A two-dimensional donor in a disc with a magnetic field and a Robin wall: local-energy bounds

In effective atomic units, H = ½(−i∇ + A)² − 1/r acts in the 2D continuum region r < 5, with ∂ψ/∂r = −0.25ψ at r = 5. The vector potential A_φ = 0.125r describes a uniform field B = 0.25. States go as e^(imφ). Bound E, the second level with m = −3, from both sides. Levels are counted within that sector.

Bounds are rounded outwards (lower ones down, upper ones up). Gaps come from the printed numbers.

Here ½(m/r + A_φ)² = 4.5/r² − 0.375 + 0.0078125r².

Put r = 5x and write the radial function as r³ f(x). On 0 < x < 1,
  Hf = [−64x f″ − 448f′ − (640 + 1200x − 625x³)f]/(3200x).
The boundary condition is f′(1) = −(17/4)f(1). Any such f with one simple node and a bounded local energy e = Hf/f is the second eigenfunction of H − e, with eigenvalue 0, so E lies between the extremes of e. The node is put at x = 3/4. For e to stay finite, f needs f′(0) = −(10/7)f(0) (the cusp) and f″(3/4) = −(28/3)f′(3/4).

The simplest choice is f = 72009 − 102870x − 158067x² + 328128x³ − 140240x⁴ = (3 − 4x)(24003 − 2286x − 55737x² + 35060x³). Then e = (47095536 − 51338720x + 59447875x² − 43500750x³ − 34835625x⁴ + 21912500x⁵)/(76809600 − 7315200x − 178358400x² + 112192000x³), which is least at x = 1 and greatest near x = 0.84, so −0.37 ≤ E ≤ 1.06.

Degree 5 allows:
  f = (3 − 4x)(504 − 48x − 1891x² + 2155x³ − 700x⁴) = 1512 − 2160x − 5481x² + 14029x³ − 10720x⁴ + 2800x⁵,
  f′ = −2160 − 10962x + 42087x² − 42880x³ + 14000x⁴,
  f″ = −10962 + 84174x − 128640x² + 56000x³,
  3200x·Hf = 5180544x − 18142272x² + 25986840x³ − 21180000x⁴ + 7646375x⁵ + 5408125x⁶ − 6700000x⁷ + 1750000x⁸,
  e = (1726848 − 3744960x + 3669000x² − 2168000x³ − 341875x⁴ + 1346875x⁵ − 437500x⁶)/(1612800 − 153600x − 6051200x² + 6896000x³ − 2240000x⁴).
Expand both polynomials in x^j(1 − x)^(6 − j):
j | numerator | denominator | ratio
0 | 1726848 | 1612800 | 1.071
1 | 6616128 | 9523200 | 0.695
2 | 10846920 | 17372800 | 0.624
3 | 9595360 | 13411200 | 0.715
4 | 3621245 | 4796800 | 0.755
5 | 471413 | 912000 | 0.517
6 | 50388 | 64000 | 0.787
The denominators are positive, so f has no other zero and e is a weighted mean of the ratios. Rows 5 and 0, rounded outwards, prove 0.516 ≤ E ≤ 1.071. Subdivision sharpens that to 0.660 ≤ E ≤ 1.071, with e least near x = 0.90.

Degree 7 does better:
  f = (3 − 4x)(189 − 18x − 477x² − 25x³ + 902x⁴ − 751x⁵ + 188x⁶) = 567 − 810x − 1359x² + 1833x³ + 2806x⁴ − 5861x⁵ + 3568x⁶ − 752x⁷,
  f′ = −810 − 2718x + 5499x² + 11224x³ − 29305x⁴ + 21408x⁵ − 5264x⁶,
  f″ = −2718 + 10998x + 33672x² − 117220x³ + 107040x⁴ − 31584x⁵,
  3200x·Hf = 1229616x − 1325664x² − 6371305x³ + 16129030x⁴ − 16906879x⁵ + 10274953x⁶ − 2046570x⁷ − 2760725x⁸ + 2230000x⁹ − 470000x¹⁰,
  e = (409872 + 104608x − 1984291x² + 2730622x³ − 1994797x⁴ + 765255x⁵ + 338150x⁶ − 469375x⁷ + 117500x⁸)/(604800 − 57600x − 1526400x² − 80000x³ + 2886400x⁴ − 2403200x⁵ + 601600x⁶).
Expand both polynomials in x^j(1 − x)^(8 − j):
j | numerator | denominator | ratio
0 | 409872 | 604800 | 0.6777
1 | 3383584 | 4780800 | 0.7077
2 | 10224381 | 15004800 | 0.6814
3 | 15974476 | 23420800 | 0.6821
4 | 14246268 | 19910400 | 0.7155
5 | 7020579 | 9667200 | 0.7262
6 | 1880172 | 2739200 | 0.6864
7 | 282098 | 416000 | 0.6781
8 | 17544 | 25600 | 0.6853
Rows 0 and 5, rounded outwards, prove 0.6776 ≤ E ≤ 0.7263. Subdivision sharpens that to 0.6776 ≤ E ≤ 0.7046, with e least at x = 0.

The next level in the sector is Δ ≈ 1.21 higher. Polynomials that share a numerical solution's node, near x = 0.7510, are fitted to flatten e about its energy. Checked exactly, they give:
degree | lower | upper | gap/Δ | seconds
6 | 0.657 | 0.744 | 0.072 | 0.01
8 | 0.6920 | 0.6968 | 0.0040 | 0.02
10 | 0.69431 | 0.69449 | 1.5e-4 | 0.03
12 | 0.6943983 | 0.6944027 | 3.6e-6 | 0.05
15 | 0.694400496 | 0.694400510 | 1.2e-8 | 0.06

At E ≈ 0.6944 the eigenfunction's series begins 1 − 1.43x − 2.45x² + 3.74x³ + 2.58x⁴ − 4.36x⁵, and f/567 begins 1 − 1.43x − 2.40x² + 3.23x³ + 4.95x⁴ − 10.3x⁵. The printed f of degree 7 has ⟨r⟩ ≈ 3.136, against 3.128 for the eigenfunction (both uncertified). Its bounds are 0.022 Δ apart, while its mean energy is only 1.6e-5 Δ below E (from unrounded values). With the node held at 3/4, the fit of degree 15 gives only 0.684 ≤ E ≤ 0.700, a gap of 0.013 Δ.

Local-energy bounds on the lowest level at five values of m:
m | lower | upper
1 | −0.0460 | −0.0459
0 | −1.9971 | −1.9970
−1 | −0.2960 | −0.2959
−2 | −0.1625 | −0.1624
−3 | −0.0670 | −0.0669
So E lies above the lowest levels of m = 1, 0, −1, −2 and −3.